Heisenberg ring of six spins with a staggered mode

With Pauli matrices X, Y, Z, and no cut-off on the quanta, whose energy is the unit,
H = h + a†a + gV(a + a†), g = 0.4,
h = X₁X₂ + Y₁Y₂ + Z₁Z₂ + X₁X₆ + Y₁Y₆ + Z₁Z₆ + X₂X₃ + Y₂Y₃ + Z₂Z₃ + X₃X₄ + Y₃Y₄ + Z₃Z₄ + X₄X₅ + Y₄Y₅ + Z₄Z₅ + X₅X₆ + Y₅Y₆ + Z₅Z₆,
V = Z₁ − Z₂ + Z₃ − Z₄ + Z₅ − Z₆.
Enclose the lowest energy E.

Bounds are rounded outwards (lower ones down, upper ones up). Gaps come from the printed numbers.

h has the lowest level −11.211. With |A|² = A†A, dropping |a + gV|² leaves h − 0.16V² ≥ −14.865, where
V² = 6 − 2(Z₁Z₂ − Z₁Z₃ + Z₁Z₄ − Z₁Z₅ + Z₁Z₆ + Z₂Z₃ − Z₂Z₄ + Z₂Z₅ − Z₂Z₆ + Z₃Z₄ − Z₃Z₅ + Z₃Z₆ + Z₄Z₅ − Z₄Z₆ + Z₅Z₆).
The bound ignores the commutators
C = [h, V] = 4i(X₁Y₂ − Y₁X₂ + X₁Y₆ − Y₁X₆ − X₂Y₃ + Y₂X₃ + X₃Y₄ − Y₃X₄ − X₄Y₅ + Y₄X₅ + X₅Y₆ − Y₅X₆),
D = [V, C] = −16(X₁X₂ + Y₁Y₂ + X₁X₆ + Y₁Y₆ + X₂X₃ + Y₂Y₃ + X₃X₄ + Y₃Y₄ + X₄X₅ + Y₄Y₅ + X₅X₆ + Y₅Y₆),
C†C = 192 − 32(Z₁Z₂ − X₁X₃ − Y₁Y₃ − X₁X₅ − Y₁Y₅ + Z₁Z₆ + Z₂Z₃ − X₂X₄ − Y₂Y₄ − X₂X₆ − Y₂Y₆ + Z₃Z₄ − X₃X₅ − Y₃Y₅ + Z₄Z₅ − X₄X₆ − Y₄Y₆ + Z₅Z₆) + 32(X₁Y₂X₃Y₄ − X₁Y₂Y₃X₄ − Y₁X₂X₃Y₄ + Y₁X₂Y₃X₄ − X₁X₂Y₃Y₆ + X₁Y₂X₃Y₆ + Y₁X₂Y₃X₆ − Y₁Y₂X₃X₆ − X₁Y₂X₄Y₅ + X₁Y₂Y₄X₅ + Y₁X₂X₄Y₅ − Y₁X₂Y₄X₅ + X₁Y₂X₅Y₆ − X₁Y₂Y₅X₆ − Y₁X₂X₅Y₆ + Y₁X₂Y₅X₆ + X₁X₃Y₄Y₆ − X₁Y₃X₄Y₆ − Y₁X₃Y₄X₆ + Y₁Y₃X₄X₆ − X₁X₄Y₅Y₆ + X₁Y₄X₅Y₆ + Y₁X₄Y₅X₆ − Y₁Y₄X₅X₆ + X₂Y₃X₄Y₅ − X₂Y₃Y₄X₅ − Y₂X₃X₄Y₅ + Y₂X₃Y₄X₅ − X₂Y₃X₅Y₆ + X₂Y₃Y₅X₆ + Y₂X₃X₅Y₆ − Y₂X₃Y₅X₆ + X₃Y₄X₅Y₆ − X₃Y₄Y₅X₆ − Y₃X₄X₅Y₆ + Y₃X₄Y₅X₆).

Eigenstates have ⟨[H, Va]⟩ = ⟨(C − V)a − gV²⟩ = 0. Adding cg times this and its adjoint turns the square into |a + g(1 − c)V − gcC|², and leaves h − g²[(1 + c²)V² − c(1 − c)D + c²C†C]. Its lowest level, a lower bound on E for any c, is at least −14.474 at c = 0.03, −14.274 at 0.05, −13.994 at 0.1, −14.892 at 0.15 and −16.635 at 0.2 (near the best of eleven values tried, 20 ms in all). For c = 0.1 the operator is
h − 0.1616V² + 0.0144D − 0.0016C†C.

The adiabatic bound works with the coordinate q = (a + a†)/2 instead. The zero-point energy of an oscillator of frequency κ gives a†a ≥ (1 − κ²)q² − (1 − κ)/2, and what is left can be minimized at each q. The lowest level of h + 0.8qV is concave in q, so it lies above its chords, and its slope is at most 4.8 in size. At q = 0, ±0.4, …, ±2.8 it is at least −11.212, −11.788, −13.015, −14.484, −16.071, −17.732, −19.443, −21.191. With κ = 0.05 the worst piece is −9.177 − 4.2775q + 0.9975q² − 0.475, at q ≈ 2.144, so E ≥ −14.238. A finer and wider grid gives −14.233 at κ = 0.05, and a coherent state at q = 2.1 gives E ≤ −13.745.

Ritz gives −11.892 with 1 quantum, −12.349 with 2, −13.074 with 4, −13.675 with 8 and −13.782413 with 16. From below, E ≥ x if every 64×64 pivot Fₙ = h + n − x − (n + 1)g²VFₙ₊₁⁻¹V is positive, where a completed square shows Fₙ ≥ n/2 for large n. With that and Ritz at 41 quanta, E is in [−13.7825129, −13.7825128] (0.2 s). Relative to the shift from h's level (≈ 2.57) the gaps are 42% (square), 8.2% (commutator) and 18% (adiabatic).

uncertified means | h | V² | D | C†C
lowest level at c = 0 | −10.60 | 26.64 | 92.93 | 193.07
at c = 0.1 | −9.93 | 29.87 | 75.36 | 198.79
Ritz state, with ⟨a†a⟩ ≈ 4.5 | −9.25 | 30.66 | 62.83 | 372.61

As g varies, with the lower bounds on the left:
g | square | commutator (c) | adiabatic (κ) | E | coherent state
0.1 | −11.401 | −11.312 (0.15) | −11.287 (0.85) | [−11.262, −11.261] | −11.211
0.2 | −12.001 | −11.652 (0.15) | −11.553 (0.45) | [−11.452, −11.451] | −11.212
0.3 | −13.108 | −12.397 (0.15) | −12.425 (0.1) | [−12.068, −12.067] | −11.954
0.4 | −14.865 | −13.994 (0.1) | −14.233 (0.05) | [−13.783, −13.782] | −13.745
0.6 | −20.808 | −20.163 (0.05) | −20.577 (0) | [−20.091, −20.090] | −20.075
0.8 | −30.165 | −29.767 (0.03) | −30.229 (0) | [−29.735, −29.734] | −29.728